Conserved strings in the XY model on a square

Each site has a spin ½ with Pauli matrices X, Y, Z, and a string is a product of these. Find the lowest eigenvalue E₀, and the next, of
  (a) H = 2X₁X₂ + 2X₁X₄ + 2X₂X₃ + 2X₃X₄ + 3Y₁Y₂ + 3Y₁Y₄ + 3Y₂Y₃ + 3Y₃Y₄
  (b) H = −2X₁X₂ − 2X₁X₄ − 4X₂X₃ − 4X₃X₄ − Y₁Y₂ − Y₁Y₄ − Y₂Y₃ − Y₃Y₄
  (c) H = 4X₁X₂ + 4X₁X₄ + 4X₂X₃ + 4X₃X₄ + Y₁Y₂ + Y₁Y₄ + Y₂Y₃ + Y₃Y₄

Lower bounds are rounded down. Percentages come from the rounded numbers as printed.

(a) A sum Σ aP of mutually anticommuting strings squares to Σ a², so it is at least −√(Σ a²). Splitting the terms into such groups,
  2X₁X₂ + 3Y₂Y₃ ≥ −√(4 + 9) = −√13
  3Y₁Y₂ + 2X₂X₃ ≥ −√(9 + 4) = −√13
  2X₁X₄ + 3Y₃Y₄ ≥ −√(4 + 9) = −√13
  2X₃X₄ + 3Y₁Y₄ ≥ −√(4 + 9) = −√13
and E₀ ≥ −4√13 ≥ −14.4223.

The independent strings q₁ = X₁X₂X₃X₄ and q₂ = Y₁Y₂Y₃Y₄ commute with each other and with every term, so each can be set to ±1. Since X₃X₄ = q₁·X₁X₂, X₂X₃ = q₁·X₁X₄, Y₃Y₄ = q₂·Y₁Y₂, Y₂Y₃ = q₂·Y₁Y₄,
  H = (2 + 2q₁)X₁X₂ + (3 + 3q₂)Y₁Y₄ + (2 + 2q₁)X₁X₄ + (3 + 3q₂)Y₁Y₂.
Here X₁X₂ and Y₁Y₄ anticommute, and X₁X₄ and Y₁Y₂ anticommute, while the two groups commute. In a sector both groups and their product are traceless, so each gives a square root with either sign.

Each row is a sector. Its lowest level is the constant, if any, minus the length of each vector of coefficients.
q₁ q₂ | coefficients of X₁X₂, Y₁Y₄ | coefficients of X₁X₄, Y₁Y₂ | lowest level
+ + | (4, 6) | (4, 6) | −4√13 ≈ −14.422
+ − | (4, 0) | (4, 0) | −8
− + | (0, 6) | (0, 6) | −12
− − | (0, 0) | (0, 0) | 0

Each choice of the q's and of the roots' signs holds one state. So E₀ = −4√13 ≈ −14.4222, with one state. The next level is −12, and the gap is −12 + 4√13 ≈ 2.4222. The first bound was already exact.

(b) Grouping the terms,
  −2X₁X₂ − Y₂Y₃ ≥ −√(4 + 1) = −√5
  −Y₁Y₂ − 4X₂X₃ ≥ −√(1 + 16) = −√17
  −2X₁X₄ − Y₃Y₄ ≥ −√(4 + 1) = −√5
  −4X₃X₄ − Y₁Y₄ ≥ −√(16 + 1) = −√17
and E₀ ≥ −2√5 − 2√17 ≥ −12.7184.

As before,
  H = (−2 − 4q₁)X₁X₂ + (−1 − q₂)Y₁Y₄ + (−2 − 4q₁)X₁X₄ + (−1 − q₂)Y₁Y₂.

q₁ q₂ | coefficients of X₁X₂, Y₁Y₄ | coefficients of X₁X₄, Y₁Y₂ | lowest level
+ + | (−6, −2) | (−6, −2) | −4√10 ≈ −12.649
+ − | (−6, 0) | (−6, 0) | −12
− + | (2, −2) | (2, −2) | −4√2 ≈ −5.657
− − | (2, 0) | (2, 0) | −4

Each choice of the q's and of the roots' signs holds one state. So E₀ = −4√10 ≈ −12.6491, with one state. The next level is −12, and the gap is −12 + 4√10 ≈ 0.6491. The first bound was 0.55% too low.

(c) Grouping the terms,
  4X₁X₂ + Y₂Y₃ ≥ −√(16 + 1) = −√17
  Y₁Y₂ + 4X₂X₃ ≥ −√(1 + 16) = −√17
  4X₁X₄ + Y₃Y₄ ≥ −√(16 + 1) = −√17
  4X₃X₄ + Y₁Y₄ ≥ −√(16 + 1) = −√17
and E₀ ≥ −4√17 ≥ −16.4925.

As before,
  H = (4 + 4q₁)X₁X₂ + (1 + q₂)Y₁Y₄ + (4 + 4q₁)X₁X₄ + (1 + q₂)Y₁Y₂.

q₁ q₂ | coefficients of X₁X₂, Y₁Y₄ | coefficients of X₁X₄, Y₁Y₂ | lowest level
+ + | (8, 2) | (8, 2) | −4√17 ≈ −16.492
+ − | (8, 0) | (8, 0) | −16
− + | (0, 2) | (0, 2) | −4
− − | (0, 0) | (0, 0) | 0

Each choice of the q's and of the roots' signs holds one state. So E₀ = −4√17 ≈ −16.4924, with one state. The next level is −16, and the gap is −16 + 4√17 ≈ 0.4924. The first bound was already exact.